Sobolev-type inequalities for a linear potential in two dimensions

(a) A particle in two dimensions has H = −∇² + V with V = 4r (ħ²/2m = 1). E₀ is its lowest energy with angular momentum ℓ = 1. Bound E₀ from below by integrals over the classically allowed region.
(b) As in (a), with ℓ = 2.
(c) As in (a), with ℓ = 3.

Bounds are rounded outwards (lower ones down, upper ones up), and integrals are rounded up. Gaps and percentages come from the rounded numbers as printed.

(a) Writing ψ = re^(iθ)f(r) makes f a radial function in 4 dimensions, with ∇²f = f″ + 3f′/r and weight r³.

On the line, a well −v binds with energy at most κ², where κ^(2p − 1) = Cₚ∫vᵖ, C₁ = 1/2, C₂ = 3/16 and C₃ = 5/36 (Keller's sharp form of Sobolev's inequality). In the variable ln r, H ≥ μ says that the well r²(μ − V) binds with κ ≤ 1. V increases, so for μ = V(R) it is enough that Cₚ∫r^(2p − 1)(μ − V)ᵖ dr over (0, R) is at most 1.

With r = Rs, μ − V = a(1 − s), where a = 4R. Let Iₚ = ∫r^(2p − 1)(μ − V)ᵖ over (0, R).

I₁ = R²(a/6) = 2R³/3. At R = 1.4 that is at most 1.83, within the allowed 2, so E₀ ≥ 4·1.4 = 28/5 = 5.6.

I₂ = R⁴(a²/60) = 4R⁶/15. At R = 1.64 that is at most 5.189, within the allowed 16/3, so E₀ ≥ 4·1.64 = 164/25 = 6.56.

I₃ = R⁶(a³/504) = 8R⁹/63. At R = 1.55 that is at most 6.558, within the allowed 36/5, so E₀ ≥ 4·1.55 = 31/5 = 6.2.

Upper bound. The mean energy of any trial state is at least E₀. The state f = e^(−a²r²/2) has ⟨rⁿ⁺²⟩/⟨rⁿ⟩ = (n + 4)/(2a²) and ⟨r⟩ = 3√π/(4a), and kinetic energy 2a². So ⟨H⟩ = 2a² + 3√π/a, which has a minimum near a = 1.10, and a = 9/8 gives E₀ ≤ 81/32 + 8√π/3 < 7.258.

So 6.560 ≤ E₀ ≤ 7.258, a gap of 9.6% of the height above the bottom of the well. Numerically (uncertified) E₀ ≈ 7.2372. On the same scale the lower bounds 5.600, 6.560 and 6.200 miss it by 23%, 9.4% and 14%, and the upper by 0.29%.

(b) Writing ψ = r²e^(2iθ)f(r) makes f a radial function in 6 dimensions, with ∇²f = f″ + 5f′/r and weight r⁵.

In the variable ln r, H ≥ μ says that the well r²(μ − V) binds with κ ≤ 2. V increases, so for μ = V(R) it is enough that Cₚ∫r^(2p − 1)(μ − V)ᵖ dr over (0, R) is at most 2^(2p − 1).

With r = Rs, μ − V = a(1 − s), where a = 4R.

I₁ = R²(a/6) = 2R³/3. At R = 1.8 that is at most 3.888, within the allowed 4, so E₀ ≥ 4·1.8 = 36/5 = 7.2.

I₂ = R⁴(a²/60) = 4R⁶/15. At R = 2.32 that is at most 41.59, within the allowed 128/3, so E₀ ≥ 4·2.32 = 232/25 = 9.28.

I₃ = R⁶(a³/504) = 8R⁹/63. At R = 2.3 that is at most 228.8, within the allowed 1152/5, so E₀ ≥ 4·2.3 = 46/5 = 9.2.

Upper bound. The state f = e^(−a²r²/2) has ⟨rⁿ⁺²⟩/⟨rⁿ⟩ = (n + 6)/(2a²) and ⟨r⟩ = 15√π/(16a), and kinetic energy 3a². So ⟨H⟩ = 3a² + 15√π/(4a), which has a minimum near a = 1.03, and a = 17/16 gives E₀ ≤ 867/256 + 60√π/17 < 9.643.

So 9.280 ≤ E₀ ≤ 9.643, a gap of 3.8% of the height above the bottom of the well. Numerically (uncertified) E₀ ≈ 9.6195. On the same scale the lower bounds 7.200, 9.280 and 9.200 miss it by 25%, 3.5% and 4.4%, and the upper by 0.24%.

(c) Writing ψ = r³e^(3iθ)f(r) makes f a radial function in 8 dimensions, with ∇²f = f″ + 7f′/r and weight r⁷.

In the variable ln r, H ≥ μ says that the well r²(μ − V) binds with κ ≤ 3. V increases, so for μ = V(R) it is enough that Cₚ∫r^(2p − 1)(μ − V)ᵖ dr over (0, R) is at most 3^(2p − 1).

With r = Rs, μ − V = a(1 − s), where a = 4R.

I₁ = R²(a/6) = 2R³/3. At R = 2 that is at most 5.334, within the allowed 6, so E₀ ≥ 4·2 = 8.

I₂ = R⁴(a²/60) = 4R⁶/15. At R = 2.85 that is at most 143, within the allowed 144, so E₀ ≥ 4·2.85 = 57/5 = 11.4.

I₃ = R⁶(a³/504) = 8R⁹/63. At R = 2.88 that is at most 1731, within the allowed 8748/5, so E₀ ≥ 4·2.88 = 288/25 = 11.52.

Upper bound. The state f = e^(−a²r²/2) has ⟨rⁿ⁺²⟩/⟨rⁿ⟩ = (n + 8)/(2a²) and ⟨r⟩ = 35√π/(32a), and kinetic energy 4a². So ⟨H⟩ = 4a² + 35√π/(8a), which has a minimum near a = 0.990, and a = 1 gives E₀ ≤ 4 + 35√π/8 < 11.755.

A more flexible state does better. Take f = (1 − 3r/16)φ with φ = r² e^(−11r/4), so that f′/φ = 33r/64 − 53/16 + 2/r. Averaging over the normalized φ², ⟨rⁿ⁺¹⟩/⟨rⁿ⟩ = 2(n + 12)/11, so ⟨1/r²⟩ = 11/40, ⟨1/r⟩ = 1/2, ⟨r⟩ = 24/11, ⟨r²⟩ = 624/121 and ⟨r³⟩ = 17472/1331. Then
  norm = ⟨9r²/256 − 3r/8 + 1⟩ = 351/1936 − 9/11 + 1 = 703/1936
  kinetic = ⟨1089r²/4096 − 1749r/512 + 3337/256 − 53/(4r) + 4/r²⟩ = 351/256 − 477/64 + 3337/256 − 53/8 + 11/10 = 457/320
  potential = ⟨9r³/64 − 3r²/2 + 4r⟩ = 2457/1331 − 936/121 + 96/11 = 3777/1331
and E₀ ≤ (457/320 + 3777/1331)/(703/1936) < 11.748.

So 11.520 ≤ E₀ ≤ 11.748, a gap of 1.9% of the height above the bottom of the well. Numerically (uncertified) E₀ ≈ 11.7378. On the same scale the lower bounds 8.000, 11.400 and 11.520 miss it by 32%, 2.9% and 1.9%, and the upper bounds 11.755 and 11.748 by 0.15% and 0.087%.